Levels of a power-law potential, bounded by its classical partition function

In the continuum in three dimensions, H = −∇² + V(r) (ħ = 1, mass ½), with V(r) = r⁵. Bound the lowest level E for ℓ = 0, 1, 2, 3, 6, 9 and 10, from integrals of the Boltzmann factor e^(−tV). Errors, in brackets, are relative to the kinetic energy.

Bounds are rounded outwards (lower ones down, upper ones up). Errors come from the printed numbers, unless stated otherwise.

Dividing out r^ℓ makes each of these levels a ground state in D = 3 + 2ℓ dimensions. There the classical partition function is Z = cJ/t^(D/2), with J = ∫r^(D−1) e^(−tV) dr and c = 2^(1−D)/Γ(D/2). Golden–Thompson gives e^(−tE) ≤ Z for every t (Symanzik's bound). One can instead bound the kinetic energy by the density's entropy (log-Sobolev), and then use Gibbs' variational principle. That raises the bound to E ≥ (D ln(e/2) − ln Z)/t, which is exact for an oscillator. For comparison, Hardy's inequality gives E ≥ min[V + 0.25(D − 2)²/r²]. From above, ψ = e^(−tV/2) has the energy ⟨V⟩ + 0.25t²⟨V′²⟩, where V′ = 5r⁴. Integrals are enclosed in interval arithmetic, and errors are measured from the middle of a validated node count's interval.

For ℓ = 0, D = 3, c = 1/(2√π), J = Γ(3/5)/(5t^(3/5)) and 4.089 < E < 4.090, with a kinetic energy near 2.92.
- Hardy's inequality gives the minimum of V + 0.25/r², at r ≈ 0.72, so E ≥ 0.67 (117%).
- Symanzik, at t = 0.84: J ≈ 0.3307 and ln Z ≈ −2.111, so E ≥ 2.51 (54%).
- Log-Sobolev, at t = 0.54: J ≈ 0.4311, so tE is at least about 0.921 + 1.183, and E ≥ 3.89 (6.8%). Numerically, Gibbs' step causes 69% of the unrounded error.
- The trial state, at t = 0.45: ⟨V⟩ ≈ 1.333 and ⟨V′²⟩ ≈ 66.367, so E ≤ 4.70 (21%).

The log-Sobolev bound in the other sectors:
ℓ | c | t | J | ln Z | lower
1 | 1/(12√π) | 0.46 | 0.4348 | −1.949 | 7.57 (4.9%)
2 | 1/(120√π) | 0.41 | 0.6183 | −2.720 | 11.87 (3.9%)
3 | 1/(1680√π) | 0.38 | 1.063 | −3.584 | 16.69 (3.3%)
6 | 1/(17297280√π) | 0.31 | 13.43 | −5.857 | 33.74 (2.1%)
9 | 1/(670442572800√π) | 0.27 | 379.30 | −8.1172 | 53.93 (1.6%)
10 | 1/(28158588057600√π) | 0.26 | 1314 | −8.869 | 61.25 (1.5%)

The other two lower bounds, the trial state's upper bound, and the true level with its uncertified kinetic energy:
ℓ | Hardy | Symanzik | trial state | E between | ⟨T⟩
1 | 3.24 (82%) | 4.88 (53%) | 8.70 (15%) | 7.847 and 7.848 | 5.61
2 | 6.73 (63%) | 7.65 (52%) | 13.25 (12%) | 12.213 and 12.214 | 8.72
3 | 10.8 (52%) | 10.7 (52%) | 18.3 (9.9%) | 17.092 and 17.093 | 12.2
6 | 26.3 (33%) | 21.7 (51%) | 35.9 (6.7%) | 34.264 and 34.265 | 24.5
9 | 45.3 (24%) | 34.7 (51%) | 56.5 (5.0%) | 54.552 and 54.553 | 39.0
10 | 52.3 (22%) | 39.5 (51%) | 63.9 (4.5%) | 61.907 and 61.908 | 44.2

Hardy beats Symanzik for ℓ = 3, 6, 9 and 10, but never beats log-Sobolev here.